From D towards DQG, one inequality at a time: SeF, (5e, 4o)

The bond length is set to 1.75 Å. H is the Coulomb Hamiltonian of 5 electrons in the 4 natural orbitals of a ²B₁ CASSCF/cc-pVDZ solution, with 19 inner orbitals (10 a₁, 1 a₂, 4 b₁, 4 b₂) kept full. This finite model is defined by its integrals in double precision, and its lower bounds say nothing about the continuum.

Orbitals (C2v labels; main atomic weights):
1 (b₂): π*; F 2p 55%, Se 4p 45%
2 (a₁): σ; F 2p 71%, Se 4p 25%
3 (b₁): Se 4pπ
4 (a₁): σ*; Se 4p 58%, F 2p 21%, non-valence 13%

The determinant Φ with occupations |2210⟩ and unpaired spins up lies at −2499.2010 hartree. E is H's lowest doublet eigenvalue, in millihartree (mEh) from there, and −E will be called the correlation energy. Starting from the D lower bound, how much does each short violated inequality of type Q or G buy?

Energy bounds are rounded outwards (lower ones down, upper ones up). The gaps and percentages that follow come from the printed numbers, and are rounded up where marked ≤.

⟨H⟩ is linear in the one- and two-electron density matrices (the moments), so its minimum under conditions that every state obeys is a lower bound, here certified in interval arithmetic. The minimizing moments are called the optimum. With annihilators a, occupations n = a†a and their total N, ⟨B†B⟩ ≥ 0 for any linear combination B of monomials aa (D), a†a† (Q) or a†a (G). With S_z = S = 1/2, the sum rules are ⟨X(N↑ − 3)⟩ = ⟨X(N↓ − 2)⟩ = ⟨XS₊⟩ = 0 for X = 1 or a†a.

Full CI (5 ²B₁ functions) gives a state Ψ with the leading weights |2210⟩ 0.981, |2012⟩ 0.018, |2111⟩ 0.00041, |0212⟩ 0.00031 and occupations 1.999, 1.963, 1.000, 0.037. Ψ proves E ≤ −27.9009 and is numerically exact, so a lower bound's gap to that is its own slack. D gives E ≥ −1253.8, a gap of 4394% of the correlation energy, and DQG gives E ≥ −27.9010 (≤ 0.00036%, in 0.03 s). Each step below finds a few monomials that expose a violation in the last optimum, imposes the condition on all their combinations (a small block of its matrix), and minimizes again. Progress is given as a share of the way from D to DQG. Moments are uncertified, and those of the D optimum include the occupations 0.000, 2.044, 2.500, 0.456.

Step 1. The optimum violates G on orbitals 2 [σ] and 3 [Se 4pπ]. For B = a†₃↑a₂↓, B†B = n₂↓(1−n₃↑) = n₂↓ − n₂↓n₃↑ has the rounded mean 0.000 in Ψ, but −1.633 in that optimum. Then E ≥ −858.0, up by 395.8, and 32% of the way.

Step 2. The optimum violates G on orbitals 2 [σ] and 3 [Se 4pπ]. For B = a†₂↑a₃↓, B†B = (1−n₂↑)n₃↓ = n₃↓ − n₂↑n₃↓ has the rounded mean 0.000 in Ψ, but −1.327 in that optimum. Then E ≥ −647.9, up by 210.1, and 49% of the way.

Step 3. The optimum violates G on orbitals 2 [σ], 3 [Se 4pπ] and 4 [σ*]. Take B₁ = a†₄↓a₃↑ and B₂ = a†₂↓a₃↑.
rounded mean of | Ψ | after step 2
B₁†B₁ = n₃↑(1−n₄↓) = n₃↑ − n₃↑n₄↓ | 0.981 | 0.298
B₂†B₂ = (1−n₂↓)n₃↑ = n₃↑ − n₂↓n₃↑ | 0.018 | −0.172
B₁†B₂ = −n₃↑a†₂↓a₄↓ | −0.009 | −0.633
The last column's −0.172 for B₂ is already impossible, and the cross term makes it worse. For B = B₁ + B₂, ⟨B†B⟩ = 0.298 − 0.172 − 2×0.633 = −1.140, against 0.981 in Ψ. Then E ≥ −580.8, up by 67.1, and 55% of the way.

Step 4. The optimum violates G on orbital 2 [σ]. For B = a†₂↑a₂↓, B†B = (1−n₂↑)n₂↓ = n₂↓ − n₂↑n₂↓ has the rounded mean 0.000 in Ψ, but −0.634 in that optimum. Then E ≥ −509.2, up by 71.6, and 61% of the way.

Step 5. The optimum violates Q on orbitals 2 [σ] and 4 [σ*]. For B = a†₂↑a†₄↑, B†B = (1−n₂↑)(1−n₄↑) = 1 − n₂↑ − n₄↑ + n₂↑n₄↑ has the rounded mean 0.000 in Ψ, but −0.500 in that optimum. Then E ≥ −474.8, up by 34.4, and 64% of the way.

Step 6. The optimum violates G on orbitals 2 [σ], 3 [Se 4pπ] and 4 [σ*]. Take B₁ = a†₄↑a₃↑ and B₂ = a†₂↑a₃↑.
rounded mean of | Ψ | after step 5
B₁†B₁ = n₃↑(1−n₄↑) = n₃↑ − n₃↑n₄↑ | 0.981 | 0.403
B₂†B₂ = (1−n₂↑)n₃↑ = n₃↑ − n₂↑n₃↑ | 0.018 | −0.120
B₁†B₂ = −n₃↑a†₂↑a₄↑ | 0.009 | −0.758
The last column's −0.120 for B₂ is already impossible, and the cross term makes it worse. For B = B₁ + B₂, ⟨B†B⟩ = 0.403 − 0.120 − 2×0.758 = −1.233, against 1.017 in Ψ. Then E ≥ −426.4, up by 48.4, and 67% of the way.

Step 7. The optimum violates G on orbitals 1 [π*] and 3 [Se 4pπ]. For B = a†₃↑a₁↓, B†B = n₁↓(1−n₃↑) = n₁↓ − n₁↓n₃↑ has the rounded mean 0.000 in Ψ, but −0.663 in that optimum. Then E ≥ −382.5, up by 43.9, and 71% of the way.

Step 8. The optimum violates G on orbitals 2 [σ], 3 [Se 4pπ] and 4 [σ*]. Take B₁ = a†₂↑a₃↓ and B₂ = a†₄↑a₃↓.
rounded mean of | Ψ | after step 7
B₁†B₁ = (1−n₂↑)n₃↓ = n₃↓ − n₂↑n₃↓ | 0.000 | 0.000
B₂†B₂ = n₃↓(1−n₄↑) = n₃↓ − n₃↓n₄↑ | 0.000 | −0.041
B₁†B₂ = −n₃↓a†₄↑a₂↑ | 0.000 | −0.563
The last column's −0.041 for B₂ is already impossible, and the cross term makes it worse. For B = B₁ + B₂, ⟨B†B⟩ = 0.000 − 0.041 − 2×0.563 = −1.167, against 0.000 in Ψ. Then E ≥ −331.0, up by 51.5, and 75% of the way.

Step 9. The optimum violates Q on orbital 1 [π*]. For B = a†₁↑a†₁↓, B†B = (1−n₁↑)(1−n₁↓) = 1 − n₁↑ − n₁↓ + n₁↑n₁↓ has the rounded mean 0.000 in Ψ, but −0.493 in that optimum. Then E ≥ −288.2, up by 42.8, and 79% of the way.

Step 10. The optimum violates G on orbitals 1 [π*] and 2 [σ]. Take B₁ = a†₂↑a₁↓ and B₂ = a†₁↑a₂↓.
rounded mean of | Ψ | after step 9
B₁†B₁ = n₁↓(1−n₂↑) = n₁↓ − n₁↓n₂↑ | 0.018 | −0.039
B₂†B₂ = (1−n₁↑)n₂↓ = n₂↓ − n₁↑n₂↓ | 0.000 | −0.106
B₁†B₂ = a†₁↓a₂↑a†₁↑a₂↓ = −a†₁↑a†₁↓a₂↓a₂↑ | −0.002 | 0.788
The last column's −0.106 for B₂ is already impossible, and the cross term makes it worse. For B = B₁ − B₂, ⟨B†B⟩ = −0.039 − 0.106 − 2×0.788 = −1.721, against 0.022 in Ψ. Then E ≥ −276.0, up by 12.2, and 80% of the way.

Some later steps, taken in the same way:
step | type | the block's lowest eigenvalue | E ≥ | of the way | gap over −E
15 | Q | −0.22 | −163.0 | 89% | 484%
20 | G | −0.16 | −63.1 | 97% | 126%
30 | Q | −0.013 | −31.5 | 99.7% | 13%
40 | G | −0.00056 | −28.1 | 99.98% | 0.71%

At step 10, withdrawing the block of step 1, 2, 3, 4, 5, 6, 7, 8, 9 or 10 would cost under 0.1, under 0.1, 177.4, 84.0, under 0.1, 14.4, 65.3, 53.9, 0.1 or 12.2 mEh. After step 40, the whole matrices still have an eigenvalue of −0.00088 in Q and −0.0018 in G.